The head of the 2 ← 0 band of ⁴⁴Ca³⁷Cl

For the ²Σ⁺ state of ⁴⁴Ca³⁷Cl, with electron spin ignored, let ρ = r/(2.476 Å) > 0 be the scaled bond length and z = 1 − 1/ρ. At rotational quantum number J, in cm⁻¹,

H_J = 0.1369(−d²/dρ² + J(J + 1)/ρ²) + V, V = 224500z² − 264000z³ − 258000z⁴ + 327000z⁵ + 11000000z⁶.

The constant B = 0.1369 belongs to the reduced mass 20.079 u. V was fitted to CCSD(T)/def2-TZVPP energies from 2.19 to 2.83 Å (rms error 1 cm⁻¹ about its unrounded minimum) and made to keep a single well outside that range; the rounded numbers define H_J.

Its eigenvalues are E(v, J), v = 0, 1, …. The R branch has lines R(J) = E(2, J + 1) − E(0, J). Find a J at which they stop rising and turn back, and prove it. All claims are about this model, not about experiment.

Bounds, including derived ones, are rounded outwards (lower ones down, upper ones up). Widths come from the rounded bounds, not all of which are printed.

An uncertified grid solution has rotational constants B₀ = 0.136551 and B₂ = 0.135152. With m = J + 1 the lines are then near 692.58 + 0.271703m − 0.001399m², highest at J ≈ 96.1. The centrifugal term −4Dm³, with D = 0.1369²/224500 = 8.35×10⁻⁸, moves this to 92.9, and the grid's own lines peak at J = 92. A proof needs opposite signs for

R(92) − R(91) = E(2, 93) − E(2, 92) − E(0, 92) + E(0, 91),
R(93) − R(92) = E(2, 94) − E(2, 93) − E(0, 93) + E(0, 92).

Upper bounds alone decide neither. Sharp lower bounds up to v = 2 need a rough one on v = 3. Sturm's theorem gives V ≥ 181000z² on z < 1. This Kratzer potential has the exact levels 181000·(1 − g/n²), with g = 181000/0.1369 = 1322132.94 and n = v + ½ + √(g + (J + ½)²). Hence E(3, 91) ≥ 2225.5 (n = 1156.975268), E(3, 92) ≥ 2250.1 (n = 1157.055024), E(3, 93) ≥ 2275 (n = 1157.135642) and E(3, 94) ≥ 2300.2 (n = 1157.217120).

At J = 93, the 3 functions ρ^(1262.4 + k) exp(−1250ρ), k = 0, 1, 2, have Ritz values θ = 1362.275, 1703.921, 2042.799, rounded up. The residuals (H − θᵢ)φᵢ of the Ritz vectors have the Gram matrix

G ≈ [26.112, −7.5570, 2.6218; −7.5570, 103.06, −26.330; 2.6218, −26.330, 248.88].

The distances to 2275 are d = 912.73, 571.08, 232.20. Lehmann's lower bounds are the eigenvalues of the matrix form of Temple's formula,

θᵢδᵢⱼ − Gᵢⱼ/√(dᵢdⱼ) ≈ [1362.246, 0.010, −0.006; 0.010, 1703.740, 0.072; −0.006, 0.072, 2041.727],

namely E(0, 93) ≥ 1362.246, E(1, 93) ≥ 1703.739 and E(2, 93) ≥ 2041.726.

The table's first two rows take their upper bounds from ρ^1262.4 to ρ^1264.4, times exp(−1250ρ), and each later row adds one power at either end. Widths of enclosures are relative to 2B = 0.2738, the spacing of lines near the band's origin. Bounds that are not printed are kept to 7 decimals. Lehmann's times leave out optimizing the Kratzer potential and the exponents.

lower bounds | width of E(0, 93) | width of E(2, 93) | R(92) − R(91) | R(93) − R(92) | time
Kratzer | 6410% | 28100% | [−95, 95] | [−95, 95] | 200 ms
Lehmann, 3 functions | 11% | 392% | [−1.2, 1.2] | [−1.2, 1.2] | 20 ms
Lehmann, 5 functions | 0.0044% | 383% | [−1.1, 1.1] | [−1.1, 1.1] | 20 ms
Lehmann, 7 functions | 0.00011% | 0.39% | [0.0012, 0.0035] | [−0.0018, 0.0004] | 30 ms
Lehmann, 9 functions | 3.7×10⁻⁵% | 0.0093% | [0.002304, 0.002353] | [−0.000747, −0.000691] | 40 ms
Lehmann, 11 functions | 3.7×10⁻⁵% | 0.00015% | [0.0023293, 0.0023303] | [−0.0007181, −0.0007171] | 50 ms

Both signs are first decided with 9 functions. The last row gives

J | E(0, J) | E(2, J + 1) | R(J)
91 | [1312.2566669, 1312.2566670] | [2017.6884911, 2017.6884915] | [705.4318241, 705.4318246]
92 | [1337.1209772, 1337.1209773] | [2042.5551312, 2042.5551316] | [705.4341539, 705.4341544]
93 | [1362.2497746, 1362.2497747] | [2067.6832110, 2067.6832114] | [705.4334363, 705.4334368]

So the R branch of ⁴⁴Ca³⁷Cl turns back at J = 92, about 12.9 cm⁻¹ above the band's origin. The rigid estimate 96.1 is 4 lines too late, and the corrected one, 92.9, is 1 line too late.

Gaps and ratios use the printed bounds unless stated. Intermediate decimals and uncertified values are each rounded from full precision, but the formula for the lines and both estimates of J use the printed constants.